Is there a gap in the truncated ν = 1/3 Haldane pseudopotential on a thin cylinder?

Spinless fermions fill an infinite row of Landau orbitals, at any filling, with H = Σ(nᵢnᵢ₊₂ + κqᵢ†qᵢ), qᵢ = cᵢ₊₁cᵢ₊₂ − λcᵢcᵢ₊₃, κ = 4 and λ = 2/3. Each nᵢnᵢ₊₂ is shared equally by the two four-site terms that contain it. In occupation numbers H = Σhᵢ, where hᵢ acts on 4 consecutive sites as (52/9)P₁ + (1/2)P₂ + (9/2)P₃ + (41/18)P₄ + (61/9)P₅, with orthogonal projectors on
P₁: 3|0110⟩ − 2|1001⟩
P₂: the span of |0101⟩, |1010⟩
P₃: the span of |0111⟩, |1110⟩
P₄: the span of |1011⟩, |1101⟩
P₅: |1111⟩
Bound Δ, the infimum of the positive spectrum over all finite defects and domain walls between zero-energy states.

All bounds are rounded outwards (lower ones down, upper ones up), and the certificate's g − Σa is rounded down. The percentage width comes from the printed bounds, as does the percentage after “at least”, which is rounded down.

The moves conserve the count N(1). Up to period 3, the repeating pattern on which no term acts is 0.

Upper bounds. H maps a finite defect in such patterns only to other shapes and positions of it, and any positive level among these is at least Δ. A search of hundreds of defects for low levels gave these examples:
- …000 11 000… and …000 1001 000… form a closed class, which stays in place. On it 9H = [[36,−24], [−24,16]]. Here there is 1 zero mode, and the next level is 52/9.
- …000 1011 000…, …000 11001 000… and …000 100101 000… form a closed class, which stays in place. On it 9H = [[61,−24,0], [−24,52,−24], [0,−24,25]]. Here the lowest level is at most 0.8626, a root of 729x³ − 11178x² + 43605x − 29764.
- …000 1100011 000…, …000 10010011 000…, …000 11001001 000…, …000 10001101 000…, …000 10110001 000… and …000 100101001 000… form a closed class, which stays in place. On it 9H = [[72,−24,−24,0,0,0], [−24,68,0,−24,0,−24], [−24,0,68,0,−24,−24], [0,−24,0,61,0,0], [0,0,−24,0,61,0], [0,−24,−24,0,0,41]]. Here the lowest level is at most 0.720032.

On 5 sites, h₁+h₂ splits the strings on which it acts into connected classes:
00101 (and 1 more with this spectrum): 1/2
00110 01001 (and 1 more with this spectrum): [[36,−24], [−24,16]]/9, eigenvalues 0, 52/9
00111 (and 1 more with this spectrum): 9/2
01010 (and 1 more with this spectrum): 1
01011 (and 1 more with this spectrum): 25/9
01101 10011 (and 1 more with this spectrum): [[113,−48], [−48,32]]/18, characteristic polynomial 162x² − 1305x + 656, eigenvalues 0.539, 7.52
01110: 9
01111 (and 1 more with this spectrum): 203/18
10111 (and 1 more with this spectrum): 61/9
11011: 41/9
11111: 122/9

On 7 sites, h₁+h₂+h₃+h₄ has these lowest classes:
0000101 (and 3 more with this spectrum): 1/2
0001010 (and 2 more with this spectrum): 1
0001011 (and 1 more with this spectrum): 25/9
0001101 0010011 (and 1 more with this spectrum): [[113,−48], [−48,32]]/18, characteristic polynomial 162x² − 1305x + 656, eigenvalues 0.539, 7.52
0010101 (and 1 more with this spectrum): 3/2
0010110 0011001 0100101 (and 1 more with this spectrum): [[122,−48,0], [−48,104,−48], [0,−48,41]]/18, characteristic polynomial 1458x³ − 21627x² + 78057x − 36164, eigenvalues 0.542, 4.85, 9.44
0011010 0100110 0101001 (and 1 more with this spectrum): [[61,−24,0], [−24,52,−24], [0,−24,25]]/9, characteristic polynomial 729x³ − 11178x² + 43605x − 29764, eigenvalues 0.863, 5.00, 9.48
0101010 (and 1 more with this spectrum): 2
0101011 (and 1 more with this spectrum): 34/9
0101101 0110011 1001011 (and 1 more with this spectrum): [[163,−48,0], [−48,104,−48], [0,−48,82]]/18, eigenvalues 1.99, 6.54, 10.9
0110101 1001101 1010011 (and 1 more with this spectrum): [[131,−48,0], [−48,145,−48], [0,−48,41]]/18, eigenvalues 1.06, 5.68, 10.9

A short certificate, checked exactly, is M = 0.17{h₁,h₂} + 0.33{h₂,h₃} + 0.33{h₃,h₄} + 0.17{h₄,h₅} + 0.4{h₁,h₃} + 0.2{h₂,h₄} + 0.4{h₃,h₅} + 0.5{h₁,h₄} + 0.5{h₂,h₅} + {h₁,h₅} + ΣᵢΣ_P aᵢ(P) g(P) Pᵢ ≥ 0, where h = Σg(P) P:
projector | g | a₁, a₂, a₃, a₄, a₅ | g − Σa
P₁ | 52/9 | 1.05, 1.5, 0.45, 1.47, 1.05 | 0.257
P₂ | 1/2 | 0.01, −0.17, 0.57, −0.17, 0.01 | 0.25
P₃ | 9/2 | 3.8, −2.7, 2, −2.7, 3.85 | 0.25
P₄ | 41/18 | 0.4, 0.2, 0.8, 0.2, 0.42 | 0.257
P₅ | 61/9 | 7.6, −5.1, 1.4, −5.1, 7.72 | 0.257
The anticommutators have total weight 1 at each distance up to 4, as in H², and farther terms commute and have products ≥ 0. So the translates of M add up to at most H² − 0.25H, and Δ ≥ 0.25.

Lower bounds. Let εₘ be the least nonzero level of m consecutive terms with open ends. Terms more than 3 apart commute, so their products are ≥ 0, and ‖h‖ ≤ 61/9. Squaring the block and adding its translates, as Knabe did, then gives Δ ≥ (mεₘ − 3² × 61/9)/(m − 3), which no length below makes positive. More flexibly, a semidefinite program makes Σᵢⱼhᵢhⱼ/(m − |i − j|) − γΣhᵢ/m + Y⊗1 − 1⊗Y ≥ 0 on the block, where Y acts on the excited states of m − 1 terms, within each class of strings that they connect. Over all translates Y cancels and only distant products are missing, so H² ≥ γH and Δ ≥ γ.
m | largest matrix | εₘ ≥ | in the class of | unknowns in Y | γ | seconds
4 | 3 | 1/2 | 0000101 | 58 | 0.364 | 0.2
5 | 6 | 0.3831 | 01100011 | 138 | 0.536 | 0.5
6 | 6 | 0.3831 | 001100011 | 327 | 0.683 | 1
7 | 10 | 0.3831 | 0001100011 | 760 | 0.699 | 3
8 | 10 | 0.3831 | 00001100011 | 1756 | 0.720031 | 7
9 | 20 | 0.3831 | 000001100011 | – | not run | 1

What mattered at m = 8. Each version of that inequality is limited by a worst block state (uncertified), whose products at distance 0, 1, … add up to about the best γ, in units of its energy. With Y = 0 it has 30, 16, ≈0, 4, 4, ≈0, 16, 30% of its energy on successive terms (averaged over degenerate states), whereas Y forces equal shares.
version | % of its energy in the leading parts of h | products by distance | γ
Y = 0 | P₄: 60, P₁: 40 | 3.669, −3.054, ≈0, −0.872, ≈0, ≈0, ≈0, ≈0 | none
no products beyond distance 3 | P₂: 57, P₄: 27, P₁: 16 | 1.827, −0.575, −0.084, −0.590 | 0.577
full | P₂: 61, P₄: 25, P₁: 14 | 1.685, −0.510, −0.181, −0.276, ≈0, 0.003, ≈0, ≈0 | 0.720031

So 0.720031 ≤ Δ ≤ 0.720032, a width of under 0.001% of the upper bound. The level ε₉ ≤ 0.3832, with 34.8, 13.7, ≈0, ≈0, 3.0, ≈0, ≈0, 13.7, 34.8% of its energy on successive terms (averaged over its degenerate states), lies at least 46% below Δ: the ends put it inside the bulk gap.